Do 4dπ and 4fπ cross in NaLi¹³⁺?

An electron in ℝ³ has H = −½Δ − 11/r_A − 3/r_B in atomic units, with A and B fixed R apart. In ξ = (r_A+r_B)/R and η = (r_B−r_A)/R, the level 4dπ has axial angular momentum m = 1, one node in ξ and one node in η, and 4fπ has m = 1, no node in ξ and 2 nodes in η (the names are those of the united atom). Are their energies E(R) ever equal?

Bounds are rounded outwards (lower ones down, upper ones up). The column "apart by at least" and the percentage come from the printed bounds.

4dπ starts from charge 14's 4d as −49/8 − (77/80)R². 3pπ and 4dπ never cross, so at large R they end at −121/18 (n = 3 on A) and −121/32 (n = 4 on A), 4dπ with parabolic numbers n₁ = 1, n₂ = 1. There it is about −121/32 − 3/R.
4fπ starts from charge 14's 4f as −49/8 − (77/160)R². 2pπ, 3dπ and 4fπ never cross, so at large R they end at −121/8 (n = 2 on A), −121/18 (n = 3 on A) and −121/32 (n = 4 on A), 4fπ with parabolic numbers n₁ = 0, n₂ = 2. There it is about −121/32 − 3/R − 36/(11R²).
These series put 4dπ lower at small R and 4fπ lower at large R.

With E = −2p²/R², 2r_Ar_B(H−E) is the sum of X = −∂(ξ²−1)∂ + 1/(ξ²−1) + p²(ξ²−1) − 14Rξ on ξ > 1 and Y = −∂(1−η²)∂ + 1/(1−η²) + p²(1−η²) − 8Rη on |η| < 1. 4dπ pairs X's second eigenvalue α with Y's second β, and 4fπ the lowest with the third. As α + β grows with p and vanishes at the level, a level is above a trial energy exactly when its α + β > 0 there. On Laguerre and Legendre series, X and Y are diagonal plus a sum of squares. Dropping the squares beyond a cut gives exact floors under α and β, and zeroing the coefficients beyond it gives ceilings.
At R = 0.25 and p = 0.4388, 4dπ has α ≤ −6.163 and β ≤ 6.157, so α + β ≤ −0.006; 4fπ has α ≥ −12.122 and β ≥ 12.136, so α + β ≥ 0.014. So 4dπ < −2(0.4388/0.25)² < 4fπ.
At R = 0.4 and p = 0.704, 4dπ has α ≥ −6.37 and β ≥ 6.39, so α + β ≥ 0.02; 4fπ has α ≤ −12.36 and β ≤ 12.35, so α + β ≤ −0.01. So 4fπ < −2(0.704/0.4)² < 4dπ.
Hence they cross between 0.25 and 0.4. At 0.4, cuts at N Laguerre and L Legendre terms give:
N | L | 4fπ | 4dπ | apart by at least | time
3 | 4 | [−6.35, −6.19] | [−6.22, −6.13] | overlap | 6 ms
4 | 6 | [−6.2015, −6.2012] | [−6.1761, −6.1751] | 0.0251 | 6 ms

Bisecting [0.25, 0.4], with cuts that enclose each level to 1/30 of their difference before rounding:
R | 4dπ | 4fπ | lower | N, L (each the larger of the two levels')
0.3 | [−6.1742, −6.1739] | [−6.1683, −6.1681] | 4dπ | 5, 6
0.35 | [−6.1779, −6.1776] | [−6.1838, −6.1836] | 4fπ | 5, 6
0.32 | [−6.1762, −6.1761] | [−6.1742, −6.1741] | 4dπ | 6, 6
0.34 | [−6.1775, −6.1773] | [−6.1805, −6.1804] | 4fπ | 6, 6
0.33 | [−6.17688, −6.17686] | [−6.17724, −6.17722] | 4fπ | 7, 7
0.325 | [−6.17654, −6.17651] | [−6.17569, −6.17566] | 4dπ | 6, 6
0.328 | [−6.17674, −6.17673] | [−6.17661, −6.17660] | 4dπ | 7, 7
0.329 | [−6.17681, −6.17680] | [−6.17692, −6.17691] | 4fπ | 7, 7
A crossing lies in [0.328, 0.329], a range of 0.30%. The product RE falls as R grows, by the virial theorem, so the energy there is between 0.329×(−6.1769)/0.328 ≥ −6.196 and 0.328×(−6.1767)/0.329 ≤ −6.157, using long cuts for 4dπ's floor at 0.329 and its ceiling at 0.328.

There, uncertified, 4dπ has kinetic energy 6.199, ⟨ξ⟩ = 4.53 and ⟨η⟩ = −0.05 in its eigenfunctions of X and Y, and 4fπ has 6.279, 6.04 and −0.04, so the slopes differ by 0.080/0.328 ≈ 0.24. Both have m = 1, yet the non-crossing rule fails, because α is a further conserved quantity: about −6.27 for 4dπ and −12.2 for 4fπ.

Since RE falls, on a stretch [x, y] the difference 4dπ − 4fπ is at least (y × 4dπ's floor at y − x × 4fπ's ceiling at x)/y:
on [0.761, 0.8], (0.761×6.37 − 0.8×5.97)/0.8 ≥ 0.0894;
on [0.728, 0.761], (0.728×6.35 − 0.761×6)/0.761 ≥ 0.0746;
on [0.7, 0.728], (0.7×6.34 − 0.728×6.03)/0.728 ≥ 0.0661;
on [0.676, 0.7], (0.676×6.32 − 0.7×6.05)/0.7 ≥ 0.0533;
on [0.655, 0.676], (0.655×6.31 − 0.676×6.07)/0.676 ≥ 0.0439;
on [0.636, 0.655], (0.636×6.3 − 0.655×6.08)/0.655 ≥ 0.0372;
on [0.62, 0.636], (0.62×6.29 − 0.636×6.09)/0.636 ≥ 0.0417;
on [0.4, 0.4012], (0.4×6.201 − 0.4012×6.176)/0.4012 ≥ 0.00645.
With 50 more such stretches, not shown, that excludes a crossing from 0.4 to 0.8.